Ising network of six spins with a mode that stretches two bonds

With Pauli matrices X, Y, Z, and no cut-off on the quanta, whose energy is the unit,
H = h + a†a + gV(a + a†), g = 0.6,
h = X₁ + X₂ + X₃ + X₄ + X₅ + X₆ + 0.25(Z₁Z₂ + Z₁Z₄ + Z₂Z₃ + Z₂Z₆ + Z₃Z₄ + Z₃Z₅ + Z₃Z₆ + Z₄Z₅ + Z₄Z₆),
V = Z₁Z₄ + Z₃Z₆.
Enclose the lowest energy E.

Bounds are rounded outwards (lower ones down, upper ones up). Gaps come from the printed numbers.

h has the lowest level −6.1284. With |A|² = A†A, dropping |a + gV|² leaves h − 0.36V² ≥ −6.921, where
V² = 2 + 2Z₁Z₃Z₄Z₆.
The bound ignores the commutators
C = [h, V] = −2i(Y₁Z₄ + Z₁Y₄ + Y₃Z₆ + Z₃Y₆),
D = [V, C] = −4(X₁ + X₃ + X₄ + X₆),
C†C = 16 + 8(X₁X₄ + X₃X₆) + 8(Y₁Y₃Z₄Z₆ + Y₁Z₃Z₄Y₆ + Z₁Y₃Y₄Z₆ + Z₁Z₃Y₄Y₆).

Eigenstates have ⟨[H, Va]⟩ = ⟨(C − V)a − gV²⟩ = 0. Adding cg times this and its adjoint turns the square into |a + g(1 − c)V − gcC|², and leaves h − g²[(1 + c²)V² − c(1 − c)D + c²C†C]. Its lowest level, a lower bound on E for any c, is at least −6.684 at c = 0.05, −6.528 at 0.1, −6.454 at 0.15, −6.468 at 0.2 and −6.582 at 0.25 (near the best of eleven values tried, 20 ms in all). For c = 0.15 the operator is
h − 0.3681V² + 0.0459D − 0.0081C†C = −0.8658 + 0.8164(X₁ + X₃ + X₄ + X₆) + X₂ + X₅ + 0.25(Z₁Z₂ + Z₁Z₄ + Z₂Z₃ + Z₂Z₆ + Z₃Z₄ + Z₃Z₅ + Z₃Z₆ + Z₄Z₅ + Z₄Z₆) − 0.0648(X₁X₄ + X₃X₆) − 0.0648(Y₁Y₃Z₄Z₆ + Y₁Z₃Z₄Y₆ + Z₁Y₃Y₄Z₆ + Z₁Z₃Y₄Y₆) − 0.7362Z₁Z₃Z₄Z₆.

The adiabatic bound works with the coordinate q = (a + a†)/2 instead. The zero-point energy of an oscillator of frequency κ gives a†a ≥ (1 − κ²)q² − (1 − κ)/2, and what is left can be minimized at each q. The lowest level of h + 1.2qV is concave in q, so it lies above its chords, and its slope is at most 2.4 in size. At q = −1.4, −1.2, …, 1.4 it is at least −7.083, −6.809, −6.572, −6.378, −6.233, −6.141, −6.106, −6.129, −6.209, −6.344, −6.527, −6.753, −7.017, −7.311, −7.633. With κ = 0.45 the worst piece is −5.849 − 1.13q + 0.7975q² − 0.275, at q ≈ 0.708, so E ≥ −6.525. A finer and wider grid gives −6.520 at κ = 0.45, and a coherent state at q = 0.4 gives E ≤ −6.183.

Ritz gives −6.286 with 1 quantum, −6.323 with 2, −6.33723 with 4 and −6.3378614 with 8. From below, E ≥ x if every 64×64 pivot Fₙ = h + n − x − (n + 1)g²VFₙ₊₁⁻¹V is positive, where a completed square shows Fₙ ≥ n/2 for large n. With that and Ritz at 19 quanta, E is in [−6.3378618, −6.3378617] (0.1 s). Relative to the shift from h's level (≈ 0.209) the gaps are 279% (square), 56% (commutator) and 87% (adiabatic).

uncertified means | h | V² | D | C†C
lowest level at c = 0 | −6.06 | 2.38 | 15.35 | 26.20
at c = 0.15 | −6.07 | 2.35 | 15.23 | 27.34
Ritz state, with ⟨a†a⟩ ≈ 0.16 | −5.93 | 2.27 | 14.63 | 31.41

As g varies, with the lower bounds on the left:
g | square | commutator (c) | adiabatic (κ) | E | coherent state
0.15 | −6.174 | −6.146 (0.15) | −6.174 (0.94) | [−6.139, −6.138] | −6.129
0.3 | −6.314 | −6.201 (0.15) | −6.245 (0.85) | [−6.171, −6.170] | −6.133
0.45 | −6.558 | −6.298 (0.15) | −6.353 (0.7) | [−6.232, −6.231] | −6.144
0.6 | −6.921 | −6.454 (0.15) | −6.520 (0.45) | [−6.338, −6.337] | −6.183
0.9 | −8.089 | −7.187 (0.15) | −7.425 (0.1) | [−7.042, −7.041] | −6.952
1.2 | −9.994 | −9.187 (0.1) | −9.495 (0.05) | [−9.035, −9.034] | −9.005